Handy–Bessis bounds for a linear rotor in the potential 15 cos θ + 30 cos³θ, with M = 0

A linear rigid rotor at an angle θ to a field has H = J² + V, with V = 15 cos θ + 30 cos³θ, in units of its rotational constant. Its angular momentum about the field is M = 0, and J is not truncated. Bound the lowest level of this sector, E₀.

Bounds, including derived ones, are rounded outwards (lower ones down, upper ones up). Widths and widening factors come from the printed numbers, and keep two significant digits.

Let z = cos θ, with a prime for d/dz. The lowest state has no node, so μₜ = ∫zᵗψ dz are the moments of a positive measure. For a test function h, (H − E)h = R with
  R = (z² − 1)h″ + 2zh′ + (30z³ + 15z − E)h.
At E = E₀, ∫Rψ dz = 0. Taking h = zᵗ gives
  30μₜ₊₃ + 15μₜ₊₁ + [t(t + 1) − E]μₜ − t(t − 1)μₜ₋₂ = 0
With μ₀ = 1, in terms of E, μ₁ and μ₂,
  μ₃ = (E − 15μ₁)/30
  μ₄ = (−2μ₁ + Eμ₁ − 15μ₂)/30
  μ₅ = (4 − E + 15μ₁ − 12μ₂ + 2Eμ₂)/60
  μ₆ = (−12E + E² + 390μ₁ − 30Eμ₁ + 225μ₂)/900

Their Hankel matrix must be positive, also when weighted by 1 − z². For instance,
  μ₂μ₄ − μ₃² = (−E² + 30Eμ₁ − 225μ₁² − 60μ₁μ₂ + 30Eμ₁μ₂ − 450μ₂²)/900 ≥ 0
Where that fails, some h has R > 0, which the integral above forbids at E₀. At E = −38,
  h = −z³ + 10z² + 14z + 5.4
  h′ = −3z² + 20z + 14
  h″ = −6z + 20
  R = −30z⁶ + 300z⁵ + 405z⁴ + 262z³ + 650z² + 647z + 185.2
R is positive for −1 < z < 1. As h > 0 too, the local energy E + R/h exceeds E, and E₀ > −38 (Barta).
At E = −32.15,
  h = −z⁷ − z⁶ + z⁵ + 2.4z⁴ + 1.6z³ + 0.66z² + 0.22z + 0.0555
  h′ = −7z⁶ − 6z⁵ + 5z⁴ + 9.6z³ + 4.8z² + 1.32z + 0.22
  h″ = −42z⁵ − 30z⁴ + 20z³ + 28.8z² + 9.6z + 1.32
  R = −30z¹⁰ − 30z⁹ + 15z⁸ − 31.15z⁷ − 11.15z⁶ + 159.95z⁵ + 185.76z⁴ + 62.205z³ − 0.321z² − 1.2545z + 0.464325
R is positive for −1 < z < 1. Also h > 0, so E₀ > −32.15.
At E = −25,
  h = z³ + z² + 0.4z + 0.1
  h′ = 3z² + 2z + 0.4
  h″ = 6z + 2
  R = 30z⁶ + 30z⁵ + 27z⁴ + 55z³ + 37z² + 6.3z + 0.5
R is positive for −1 < z < 1, with minimum 0.073 at z ≈ −0.798. Here h changes sign at z ≈ −0.614. Kept only where h < 0, so that hR < 0, the test function is a trial state of energy below E, so E₀ < −25.
At E = −31.75,
  h = z⁷ + 2z⁶ + 1.6z⁵ + 0.5z⁴ + 0.2z³ + 0.17z² + 0.1z + 0.0216
  h′ = 7z⁶ + 12z⁵ + 8z⁴ + 2z³ + 0.6z² + 0.34z + 0.1
  h″ = 42z⁵ + 60z⁴ + 32z³ + 6z² + 1.2z + 0.34
  R = 30z¹⁰ + 60z⁹ + 63z⁸ + 132.75z⁷ + 177.5z⁶ + 69.4z⁵ − 28.125z⁴ − 20.052z³ + 1.9175z² + 2.499z + 0.3458
R is positive for −1 < z < 1, with minimum 0.0025 at z ≈ −0.939. Here h changes sign at z ≈ −0.375, so E₀ < −31.75.
The table has the best bounds found as more moments are used, each with an exactly checked h. Diagonalization guides the search for E. The interval's width is relative to the first excitation energy in this sector, E₁ − E₀ ≈ 21.9.

moments up to | matrix size | E₀ | width | seconds
z⁴ | 3 | [−45, 1] | 2.1 | 0.03
z⁶ | 4 | [−36.2, −27.0] | 0.42 | 0.02
z⁸ | 5 | [−33.0, −31.1] | 0.087 | 0.02
z¹⁰ | 6 | [−32.08, −31.80] | 0.013 | 0.04
z¹² | 7 | [−31.933, −31.900] | 0.0015 | 0.04
z¹⁴ | 8 | [−31.9156, −31.9124] | 1.5×10⁻⁴ | 0.05
z¹⁶ | 9 | [−31.91393, −31.91368] | 1.1×10⁻⁵ | 0.05
z²⁰ | 11 | [−31.9137905, −31.9137895] | 4.6×10⁻⁸ | 0.08

With moments up to z¹⁰: leaving out the matrix weighted by 1 − z² widens the interval to [−61, −31.80], by a factor of 100.

Let E* be the lowest level for M = 1. With test functions (1 − z²)^(1/2) h,
  R = (z² − 1)h″ + 4zh′ + (30z³ + 15z + 2 − E)h
  30μₜ₊₃ + 15μₜ₊₁ + [(t + 1)(t + 2) − E]μₜ − t(t − 1)μₜ₋₂ = 0
  μ₃ = (−2 + E − 15μ₁)/30
  μ₄ = (−6μ₁ + Eμ₁ − 15μ₂)/30
  μ₅ = (6 − E + 15μ₁ − 24μ₂ + 2Eμ₂)/60
At E = −20,
  h = −z⁷ + z⁵ + z⁴ + 0.2z³ + 0.25z² + 0.08z + 0.04
  h′ = −7z⁶ + 5z⁴ + 4z³ + 0.6z² + 0.5z + 0.08
  h″ = −42z⁵ + 20z³ + 12z² + 1.2z + 0.5
  R = −30z¹⁰ + 15z⁸ − 62z⁷ + 21z⁶ + 126.5z⁵ + 55.4z⁴ − 7.05z³ − 2.8z² + 1.48z + 0.38
R is positive for −1 < z < 1, with minimum 0.0041 at z ≈ −0.742. Also h > 0, so E* > −20.
At E = −19,
  h = z⁷ + z⁶ + 0.4z⁵ − 0.2z⁴ + 0.1z³ + 0.04z² + 0.07z + 0.012
  h′ = 7z⁶ + 6z⁵ + 2z⁴ − 0.8z³ + 0.3z² + 0.08z + 0.07
  h″ = 42z⁵ + 30z⁴ + 8z³ − 2.4z² + 0.6z + 0.08
  R = 30z¹⁰ + 30z⁹ + 27z⁸ + 100z⁷ + 84z⁶ − 19.4z⁵ − 36.2z⁴ − 3.14z³ + 4.69z² + 1.33z + 0.172
R is positive for −1 < z < 1, with minimum 0.0073 at z ≈ −0.854. Here h changes sign at z ≈ −0.178, so E* < −19.
Moments up to z²⁰ put E* in [−19.3372941, −19.3372922], and E* − E₀ in [12.5764954, 12.5764983].